CH₃ torsion in 4-fluorotoluene: the A–E splitting

The CH₃ group of 4-fluorotoluene (SMILES Cc1ccc(F)cc1) turns about its C–C bond. In cm⁻¹, on 2π-periodic functions,

H = −5.49 d²/dφ² + V, V = 13(1 − cos 6φ)/2.

V was fitted to MP2/def2-TZVP energies along a relaxed scan, and F = 5.49 comes from the reduced moment of inertia; the rounded numbers define H.

H mixes the waves exp(imφ) only within a class of m modulo 6. Let E_A and E_E be the lowest levels for m ≡ 0 and m ≡ 1, and bound δ = E_E − E_A. All claims are about this model, not about experiment.

Bounds, including derived ones and any figure marked "at least", are rounded outwards (lower ones down, upper ones up). Widths and ratios come from the printed numbers.

With c = cos 6φ, V = 6.5 − 6.5c ≥ 0. The positive function exp(bc) has local energy Hψ/ψ = V + 197.64(bc − b²(1 − c²)). At b = 0.0327 that is 6.288666 − 0.037172c + 0.2113345c², least at c = 0.088, so by Barta's inequality both levels are at least 6.287.

In plane waves the diagonal is 5.49m² + 6.5, and m is coupled to m ± 6 by −3.25. For E_E keep the 3 waves m = −5, 1, 7, whose diagonal entries are 143.75, 11.99, 275.51. The lowest eigenvector of this block is about (0.025, 1.000, 0.012), and gives E_E ≤ 11.869845.

Since V ≥ 0 and E_E ≤ 11.9, on the omitted waves H − E_E is at least the diagonal matrix 5.49m² − 11.9, which is 652.39 at m = −11 and 915.91 at m = 13, and larger beyond. Eliminating them (a Schur complement) therefore takes at most Σₘ H_am H_mb/(5.49m² − 11.9) from the block, as a matrix in a and b. The corners lose 3.25²/652.39 = 0.016190 at m = −5 and 3.25²/915.91 = 0.011532 at m = 7. With 11.869832 subtracted from its diagonal, the lowered block has the positive pivots 131.9, 0.04007, 0.0045. So E_E ≥ 11.869832.

Keeping more waves of least |m| in each class gives:

waves | E_A | E_E | δ | width/final δ | time
1 | [6.38, 6.50] | [11.86, 12.00] | [5.36, 5.62] | 0.047 | 2 ms
3 | [6.393164, 6.393172] | [11.869832, 11.869845] | [5.476660, 5.476681] | 3.8×10⁻⁶ | 8 ms
5 | [6.393164, 6.393165] | [11.869832, 11.869833] | [5.476667, 5.476669] | 3.7×10⁻⁷ | 20 ms

Barta's bound misses E_A by 0.11, or 0.020 times δ, and the Schur bound overtakes it with 1 wave. The two levels' brackets separate with 1 wave. For 4-fluorotoluene the splitting is 164.18 to 164.19 GHz, 0.998 of the free rotor's value 5.49 cm⁻¹.

Changing one thing at a time:

change | waves | E_A | δ | lower end/5.476667
CD₃ (F = 2.84) | 5 | [6.2937, 6.2938] | [2.814, 2.815] | 0.514
CT₃ (F = 1.96) | 5 | [6.2017, 6.2018] | [1.923, 1.924] | 0.351
coefficient 13 lowered to 11 | 5 | [5.4234, 5.4235] | [5.480, 5.481] | 1.00
coefficient 13 raised to 15 | 5 | [7.3577, 7.3578] | [5.472, 5.473] | 0.999

Second-order perturbation theory in the coupling 3.25 gives 5.49 − (3.25²/5.49)(1/24 + 1/48 − 2/36) = 5.4766392, which is too low by at least 2.7×10⁻⁵.

Gaps and ratios use the printed bounds unless stated. Intermediate decimals and uncertified values are each rounded from full precision. The final splitting is the row with 5 waves.